Weighted clusters for the spin-1 bilinear-biquadratic model on the line graph of the kagome lattice, J = (−1, −1, −1), b = 4

Spins 1 sit on the infinite line graph of the kagome lattice (a site on each of its bonds, with two sites joined if those bonds meet). Its 2D cell has six sites (A1 to A6), and A2(0,1) is A2 shifted by (0,1) cells. Each cell's 18 bonds form three symmetry classes:
class 1, J₁ = −1: A1–A3, A1–A5, A2–A4, A2–A6, A3–A5, A4–A6 (making triangles)
class 2, J₂ = −1: A1–A2, A1–A2(0,1), A3–A4, A3–A4(1,0), A5–A6(1,0), A5–A6(0,1) (making chains)
class 3, J₃ = −1: A1–A4, A1–A6(0,1), A2–A3, A2–A5(0,−1), A3–A6(1,0), A4–A5(−1,0) (making hexagons)
H = Σ J [Sᵢ·Sⱼ + b (Sᵢ·Sⱼ)²] counts each bond once, with b = 4 and ħ = 1. Bound the ground-state energy per site, e.

Bounds are rounded outwards (lower ones down, upper ones up), and a tiny safety margin can shift even round values. Gaps and percentages come from the printed numbers.

Let c₁, c₂, c₃ be the means of ⟨S·S⟩ over each class and q₁, q₂, q₃ those of ⟨(S·S)²⟩ over each class. Then e = −c₁ − c₂ − c₃ − 4q₁ − 4q₂ − 4q₃. One bond has S·S = −2, −1, 1 at total spin 0, 1, 2, with levels −14, −3, −5. Term by term, e ≥ −3 × 14 = −42.0000.

Any state bounds e from above. These repeat a unit along the given cell vectors, perhaps with commuting or disjoint gates on top, so that interval arithmetic can evaluate them on the infinite lattice.
optimized unit | repeated by | e ≤
six unentangled spins | (1,0) (0,1) | −24 + 10⁻⁶
one 10-site and one 8-site cluster | (1,0) (1,−3) | −25.0029
one 10-site and one 8-site cluster joined by five 3-site gates | (1,0) (1,−3) | −25.3444

For Anderson's cluster bound, spread one cell's total couplings, −6 for c₁, −6 for c₂, −6 for c₃, −24 for q₁, −24 for q₂ and −24 for q₃, over the matching terms in a cluster, to make an operator W. Averaged over its symmetry copies, ⟨W⟩ = 6e in the ground state, so e ≥ λ/6 for its lowest eigenvalue λ. The weights can be tuned, and other terms added with weights that cancel over equivalent places, since neither changes that average. These are six of 43 clusters tried with tuned weights, each the best trade-off of bound and simplicity in its size range, except V, picked as a weaker contrast:
I, a triangle: A1, A2, A4
II, A1 with two of its six neighbours and two further sites: A1, A3, A5, A4(1,0), A6(1,0)
III, A1 with its six neighbours: A1, A3, A5, A4, A6(0,1), A2, A2(0,1)
IV, a triangle with five of its nine neighbours: A1, A2, A4, A3, A6, A5(−1,0), A3(−1,0), A5(0,−1)
V, a tetrahedron with four of its ten neighbours: A1, A2, A3, A4, A1(0,−1), A2(0,1), A3(−1,0), A4(1,0)
VI, a class-3 bond with its eight neighbours: A1, A4, A2, A3, A5, A6, A5(−1,0), A6(0,1), A2(0,1), A3(−1,0)

The table has certified lower bounds on e, with the number of free weights in brackets. The gap is from a row's best bound to the best trial state's energy, relative to 9.3444, that state's depth below the infinite-temperature energy −16.
cluster | sites | bonds by class | equal weights | tuned weights | added pair terms | added four-site terms | gap | seconds
I | 3 | 1+1+1 | −30.0001 | none free | none free | not run | 50% | <0.1
II | 5 | 4+2+2 | −28.6452 | −27.9810 (4) | none free | none free | 28% | 0.1
III | 7 | 5+4+4 | −27.5110 | −26.7827 (8) | −26.7827 (10) | −26.7826 (16) | 15% | 0.6
IV | 8 | 5+5+5 | −27.5382 | −26.7804 (24) | −26.6637 (42) | −26.6181 (180)* | 14% | 49
V | 8 | 2+6+2 | −28.3433 | −27.6146 (2) | none free | none free | 24% | 0.6
VI | 10 | 8+6+6 | −27.4605 | −26.4391 (16) | −26.4032 (24) | not run | 11% | 38
A * marks a search that stopped early. On VI, tuned weights close 48% of the gap from −27.4605 and added pair terms 1.7%. The 7 sites of III beat the 8 of V by 0.832.

Number the sites of III from 1 to 7. Each row's terms share its weight evenly.
for | terms | equal weight | mean in a ground state of that W | tuned weight
c₁ | 1–2, 1–3 | −2.4 | −0.217 | −17.5
c₁ | 2–3 | −1.2 | −0.330 | −0.1
c₁ | 4–6, 5–7 | −2.4 | −0.494 | 11.6
c₂ | 1–6, 1–7 | −3 | −0.401 | −17.8
c₂ | 2–4, 3–5 | −3 | −0.614 | 11.8
c₃ | 1–4, 1–5 | −3 | −0.401 | −17.8
c₃ | 2–6, 3–7 | −3 | −0.614 | 11.8
q₁ | 1–2, 1–3 | −9.6 | 2.162 | −34.1
q₁ | 2–3 | −4.8 | 2.153 | −0.2
q₁ | 4–6, 5–7 | −9.6 | 2.494 | 10.3
q₂ | 1–6, 1–7 | −12 | 2.326 | −34.5
q₂ | 2–4, 3–5 | −12 | 2.600 | 10.5
q₃ | 1–4, 1–5 | −12 | 2.326 | −34.5
q₃ | 2–6, 3–7 | −12 | 2.600 | 10.5
Equal weights let q₁ be 2.153 on 2–3 but 2.494 on the equivalent 4–6. Tuning gives these two terms the weights −0.20 and 5.2, and both means become 2.313 in a mixture of the tuned W's lowest states. For total Sᶻ = 0, 1, 2, 3, 4, W's lowest levels are −160.7184, −160.6957, −157.2280, −153.1600, −143.8038, and no other sector goes below the least of them. With these rounded weights, interval Cholesky factorization proves W ≥ −160.7184, so e ≥ −26.7864. The table's −26.7827 comes from a separate certificate, with the weights tuned to seven decimals.

The best lower bound is the table's entry for VI with added pair terms, whose certificate isn't printed. So −26.4032 ≤ e ≤ −25.3444, which is 1.3444 to 2.4032 below the unentangled state's −24.
uncertified mean | optimum of cluster VI | best trial state | difference × coefficient in e
c₁ | −0.3192 | −0.2814 | −0.0378
c₂ | −0.2971 | −0.2180 | −0.0791
c₃ | −0.3090 | −0.2167 | −0.0923
q₁ | 2.2908 | 2.2372 | 0.2144
q₂ | 2.2736 | 2.1391 | 0.5380
q₃ | 2.2677 | 2.1388 | 0.5156
The last column adds up to 1.0588, which is cluster VI's gap.

Retuning cluster IV, without added terms, at other values of b gives these bounds, beside some of its uncertified means:
b | e ≥ | q₁ | q₂ | q₃
1 | −6.0001 | 1.79 | 1.79 | 1.79
2 | −12.9040 | 2.31 | 2.31 | 2.31
3 | −19.8386 | 2.31 | 2.32 | 2.32
5 | −33.7248 | 2.31 | 2.32 | 2.32
6 | −40.6707 | 2.31 | 2.32 | 2.32
8 | −54.5652 | 2.31 | 2.32 | 2.32
Used as a trial state at another b, the original ground state has energy e + (−q₁ − q₂ − q₃)(b − 4), which can't be below that row's bound. Since e ≤ −25.3444, b = 8 gives q₁ + q₂ + q₃ ≤ (−54.5652 + 25.3444)/(−4) ≤ 7.306 and b = 1 gives q₁ + q₂ + q₃ ≥ (−6.0001 + 25.3444)/3 ≥ 6.448.